Chiral Rabi model with a Kerr term: which of two sectors lies lower

A doublet (σz = ±1, σ₊ = σ₋† = |↑⟩⟨↓|) couples to untruncated oscillators a and b. In units of a's quantum,
H = a†a + b†b + 0.5σz + 0.1a†²a² + (aσ₊ + a†σ₋) + (b†σ₊ + bσ₋).
E₁ is the lowest energy among the states that H connects to |0,0,↓⟩ (no quanta in a, none in b), and E₂ the same for |0,0,↑⟩. Enclose E₂ − E₁.

Bounds, which may include a small safety margin, are rounded outwards (lower ones down, upper ones up), and pivots are rounded down. Gaps come from the printed numbers.

First sector. aσ₊ annihilates |0,0,↓⟩, and b†σ₊ and a†σ₋ alternately generate |0,0,↓⟩, |0,1,↑⟩, |1,1,↓⟩, |1,2,↑⟩, |2,2,↓⟩, …. In this chain d(n) = ⟨n|H|n⟩ and β(n) = ⟨n−1|H|n⟩², counting sites from 0.
|j,j,↓⟩: d(2j) = j + j − 0.5 + 0.1j(j−1) = 0.1j² + 1.9j − 0.5, β(2j) = j.
|j,j+1,↑⟩: d(2j+1) = j + (j+1) + 0.5 + 0.1j(j−1) = 0.1j² + 1.9j + 1.5, β(2j+1) = j+1.
Thus d = −0.5, 1.5, 1.5, 3.5, 3.7, 5.7, 6.1, 8.1, … and β = 0, 1, 1, 2, 2, 3, 3, 4, ….

Second sector. bσ₋ annihilates |0,0,↑⟩, and a†σ₋ and b†σ₊ alternately generate |0,0,↑⟩, |1,0,↓⟩, |1,1,↑⟩, |2,1,↓⟩, |2,2,↑⟩, ….
|j,j,↑⟩: d(2j) = j + j + 0.5 + 0.1j(j−1) = 0.1j² + 1.9j + 0.5, β(2j) = j.
|j+1,j,↓⟩: d(2j+1) = (j+1) + j − 0.5 + 0.1j(j+1) = 0.1j² + 2.1j + 0.5, β(2j+1) = j+1.
Thus d = 0.5, 0.5, 2.5, 2.7, 4.7, 5.1, 7.1, 7.7, … and β = 0, 1, 1, 2, 2, 3, 3, 4, ….

In the first sector, ψ = (50, −25, 12, −4) has Σψ² = 3285 and Σdψ² = −1250 + 937.5 + 216 + 56 = −40.5, and the links subtract 2(1250√1 + 300√1 + 48√2) ≥ 3235.7, so ⟨H⟩ ≤ (−40.5 − 3235.7)/3285 ≤ −0.997. For any weight q > 0, a link can lower the energy by at most qψ(n)² + (β/q)ψ(n−1)², by a completed square. So H ≥ diag R, with R(n) = d(n) − q(n) − β(n+1)/q(n+1) and q(0) = 0. In the second sector, q(2j) = 1.25j and q(2j+1) = 1.25(j+1) give
R(2j) = 0.1j² + 1.9j + 0.5 − 1.25j − 0.8 = 0.1j² + 0.65j − 0.3,
R(2j+1) = 0.1j² + 2.1j + 0.5 − 1.25(j+1) − 0.8 = 0.1j² + 0.85j − 1.55.
Beyond site 4, R(n) ≥ R(5) = 0.55 ≥ x = −0.717, so there the pivots of H − x, eliminated inwards by p(n) = d(n) − x − β(n+1)/p(n+1), are at least q(n). From q(5) = 3.75, rounding down:
p(4): 5.417 − 3/3.75 → 4.617
p(3): 3.417 − 2/4.617 → 2.983
p(2): 3.217 − 2/2.983 → 2.546
p(1): 1.217 − 1/2.546 → 0.824
p(0): 1.217 − 1/0.824 → 0.003
All are positive, so E₂ ≥ −0.717 > −0.997 ≥ E₁.

Conversely, for E₂, ψ = (16, −20, 8, −4, 1) has Σψ² = 737 and Σdψ² = 128 + 200 + 160 + 43.2 + 4.7 = 535.9, and the links subtract 2(320√1 + 160√1 + 32√2 + 4√2) ≥ 1061.82, so ⟨H⟩ ≤ (535.9 − 1061.82)/737 ≤ −0.713. For E₁, q(2j) = 1.6j and q(2j+1) = 1.6(j+1) give
R(2j) = 0.1j² + 1.9j − 0.5 − 1.6j − 0.625 = 0.1j² + 0.3j − 1.125,
R(2j+1) = 0.1j² + 1.9j + 1.5 − 1.6(j+1) − 0.625 = 0.1j² + 0.3j − 0.725.
Beyond site 3, R(n) ≥ R(4) = −0.125 ≥ x = −1.002, and from q(4) = 3.2:
p(3): 4.502 − 2/3.2 → 3.877
p(2): 2.502 − 2/3.877 → 1.986
p(1): 2.502 − 1/1.986 → 1.998
p(0): 0.502 − 1/1.998 → 0.001
Hence 0.28 ≤ E₂ − E₁ ≤ −0.713 + 1.002 = 0.289.

With more digits, and the two gaps' sum relative to the splitting of about 0.285:
last site kept | E₁ | E₂ | both gaps/splitting | decided | time
1 | [−1.03, −0.91] | [−0.98, −0.49] | 2.1 | no | 6 ms
2 | [−1.007, −0.981] | [−0.728, −0.670] | 0.29 | yes | 6 ms
3 | [−1.0008, −0.9974] | [−0.724, −0.708] | 0.068 | yes | 7 ms
4 | [−0.99995, −0.99956] | [−0.7156, −0.7144] | 0.0056 | yes | 7 ms
6 | [−0.9998478, −0.9998457] | [−0.7151848, −0.7151777] | 3.2e-5 | yes | 7 ms
So 0.2846609 ≤ E₂ − E₁ ≤ 0.2846701 from the last row, against 1 without the coupling. The last row's upper states have ⟨a†a⟩ ≈ 0.0544, ⟨b†b⟩ ≈ 0.249 and ⟨σz⟩ ≈ −0.610, against ⟨a†a⟩ ≈ 0.658, ⟨b†b⟩ ≈ 0.104 and ⟨σz⟩ ≈ −0.107 (uncertified).

With the couplings scaled by λ:
λ | E₂ − E₁
0.25 | [0.766, 0.767]
0.5 | [0.569, 0.570]
0.75 | [0.409, 0.410]
1 | [0.284, 0.285]
1.25 | [0.193, 0.194]
1.5 | [0.132, 0.133]
2 | [0.0802, 0.0803]